Bose–Hubbard model on the cross-linked ladder at fixed chemical potential: moment bootstrap

Each site of the infinite cross-linked ladder (two legs, with both diagonals in every square) holds any number of bosons, n = b†b. A site has 2 leg bonds, 1 rung bond and 2 diagonal bonds.
H = −Σ_leg (b_i†b_j + h.c.) − Σ_rung (b_i†b_j + h.c.) − 2 Σ_diagonal (b_i†b_j + h.c.) + 10 Σ n_i(n_i − 1) − 7 Σ n_i.
Bound e, the lowest energy per site over all particle numbers.

Bounds and proved ranges are rounded outwards (lower ends down, upper ends up). Gaps come from the rounded bounds.

For a first lower bound, dropping (b_i − b_j)†(b_i − b_j) ≥ 0 from every bond leaves 10n(n − 1) − 14n on each site. For n = 0, 1, 2, … this convex function starts 0, −14, −8, 18, so e ≥ −14.

Trial states give the upper bounds −8.574 from a mean-field product with ⟨n⟩ = 1.04 and |⟨b⟩| = 0.83; −8.715 from a product of clusters of 4 sites; −8.801, −8.898, −8.932 and −8.936 from matrix-product states of bond dimension 2, 4, 8 and 12.

The bootstrap works with the moments of a large periodic lattice's ground state, which stays a ground state when averaged over the space group, complex conjugation and the global phase. Let 1 be a neighbour of site 0 across a leg bond, 2 be a neighbour across a rung bond and 3 be a neighbour across a diagonal bond, and average over the choices. Then
e = −7⟨n⟩ + 10⟨b†²b²⟩ − 2⟨b₀†b₁⟩ − ⟨b₀†b₂⟩ − 4⟨b₀†b₃⟩.
Minimizing this under constraints that the ground state obeys gives a lower bound. For any operators O, the matrix ⟨O†O′⟩ is positive (positivity), and ⟨[H, O]⟩ = 0 (stationarity). As no O can lower the energy, the matrix G(O, O′) = ½⟨O†[H, O′] + O′†[H, O]⟩ is positive too (stability). For example,
G(b, b) = 7⟨n⟩ − 20⟨b†²b²⟩ + 2⟨b₀†b₁⟩ + ⟨b₀†b₂⟩ + 4⟨b₀†b₃⟩
G(b†, b†) = −7 + 33⟨n⟩ + 20⟨b†²b²⟩ − 2⟨b₀†b₁⟩ − ⟨b₀†b₂⟩ − 4⟨b₀†b₃⟩
G(n, n) = 2⟨b₀†b₁⟩ + ⟨b₀†b₂⟩ + 4⟨b₀†b₃⟩
G(b², b²) = −6⟨b†²b²⟩ − 40⟨b†³b³⟩ + 4⟨b₀†²b₀b₁⟩ + 2⟨b₀†²b₀b₂⟩ + 8⟨b₀†²b₀b₃⟩
G(b†b², b†b²) = −13⟨b†²b²⟩ − 53⟨b†³b³⟩ − 20⟨b†⁴b⁴⟩ + 4⟨b₀†²b₀b₁⟩ + 2⟨b₀†²b₀b₂⟩ + 8⟨b₀†²b₀b₃⟩ + 2⟨b₀†³b₀²b₁⟩ + ⟨b₀†³b₀²b₂⟩ + 4⟨b₀†³b₀²b₃⟩
G(b†², b†²) = 12 + 264⟨n⟩ + 246⟨b†²b²⟩ + 40⟨b†³b³⟩ − 8⟨b₀†b₁⟩ − 4⟨b₀†b₂⟩ − 16⟨b₀†b₃⟩ − 4⟨b₀†²b₀b₁⟩ − 2⟨b₀†²b₀b₂⟩ − 8⟨b₀†²b₀b₃⟩
G(b, b†b²) = −13⟨b†²b²⟩ − 20⟨b†³b³⟩ + 2⟨b₀†²b₀b₁⟩ + ⟨b₀†²b₀b₂⟩ + 4⟨b₀†²b₀b₃⟩

The first rung is positivity for the operators 1, b₀², b₀³, and b, b† and n on site 0 and its 5 neighbours. Later rungs add stationarity and stability, which grow with the moments in use, and these groups of operators with their adjoints (not counting any that the first rung has):
hops (10 operators): b_i†b_j, n_j on bonds at site 0
far (48 operators): b within seven steps
cubics (52 operators): b_i, n_i b_i, n_i b_j, b_i†b_j² on the hops' bonds
pairs (21 operators): b_i², b_i b_j there
quartics (31 operators): b_i†²b_i², b_i†²b_i b_j, n_i n_j there
integers: ⟨O†(n₀ − m)(n₀ − m − 1)O′⟩ is positive, for m = 0…3 and O of degree 2 or less
Each dual certificate is checked in interval arithmetic. Its residual is controlled by a priori bounds ⟨b†ᵏbᵏ⟩ ≤ 1.7, 1.2, 0.65, 0.50, … for k = 1, 2, …, which follow from G(bᵏ, bᵏ) ≥ 0.

Each row keeps the earlier constraints. Where there was a choice, the first column shows the gap that each candidate would leave, and the best was taken. Gaps to −8.936 are relative to the size of the best trial state's hopping energy, which is 4.91.
gap if added | added | moments | largest matrix | e ≥ | gap | seconds (other candidates excluded)
– | first rung | 13 | 7 | −14.401 | 111% | 0.03
– | stationarity and stability | 20 | 7 | −14.401 | 111% | 0.02
hops 20%, far 111%, cubics 18%, pairs 111%, quartics 77%, integers 103% | cubics | 134 | 32 | −9.818 | 18% | 0.08
hops 12%, far 17%, pairs 15%, quartics 11%, integers 13% | quartics | 305 | 38 | −9.477 | 11% | 0.3
hops 7.9%, far 9.6%, pairs 11%, integers 11% | hops | 764 | 48 | −9.326 | 7.9% | 2
far 5.3%, pairs 7.9%, integers 7.8% | far | 1522 | 56 | −9.196 | 5.3% | 11
pairs 5.3%, integers 5.1% | integers | 1522 | 56 | −9.187 | 5.1% | 11
– | pairs | 1522 | 56 | −9.183 | 5.0% | 11
The last rung has 225 stationarity equations. Its gap is 14% without stability, 8.6% without cubics, 8.2% without hops, 7.7% without quartics, 7.7% without far, 5.3% without integers, 5.2% without stationarity and 5.1% without pairs.

Some optimal moments of the first and last rungs follow. They are uncertified, and quantities at an optimum use their unrounded values. Extremizing a moment on the last rung, with the energy held below the best trial state's, proves a range for it. A dash marks a first-rung moment that isn't in e, or a range that wasn't calculated.
moment | first rung | last rung | proved range
⟨n⟩ | 1.20 | 1.05 | 0.95 to 1.15
⟨b†²b²⟩ | 0.24 | 0.31 | 0.18 to 0.45
⟨b₀†b₁⟩ | 1.20 | 0.69 | 0.49 to 0.81
⟨b₀†b₂⟩ | 1.200 | 0.703 | –
⟨b₀†b₃⟩ | 1.200 | 0.730 | –
⟨n₀n₁⟩ | – | 1.060 | –
⟨b†³b³⟩ | – | 0.029 | –
At the last optimum, G(b, b†b²)² ≤ G(b, b) G(b†b², b†b²) reads 1.36² ≤ 6.04 × 1.48. The bounds leave open whether the density is exactly 1. In all, −9.183 ≤ e ≤ −8.936. Fitted to the last rung's moments, the operator A ≈ b₀ + 1.7n₀b₀ − 0.13 Σ_leg b_j − 0.26 Σ_rung b_j − 0.52 Σ_diagonal b_j + 0.05n₀ Σ_leg b_j + 0.021n₀ Σ_rung b_j + 0.078n₀ Σ_diagonal b_j − 0.04 Σ_leg n_j b_j − 0.37 Σ_rung n_j b_j − 0.39 Σ_diagonal n_j b_j has ⟨A†A⟩ = 0.0022 before rounding, against 1.0 for its first term alone, so its square is a nearly tight constraint.

With stationarity, stability, cubics, quartics and hops added, at other chemical potentials:
coefficient of Σ n | e ≥ | trial state's e | ⟨n⟩
3 | −1.21 | −1.03 | 0.34 to 0.60
−2 | −4.64 | −4.26 | 0.66 to 0.97
−12 | −15.16 | −14.71 | 1.13 to 1.46
−17 | −22.37 | −21.80 | 1.39 to 1.73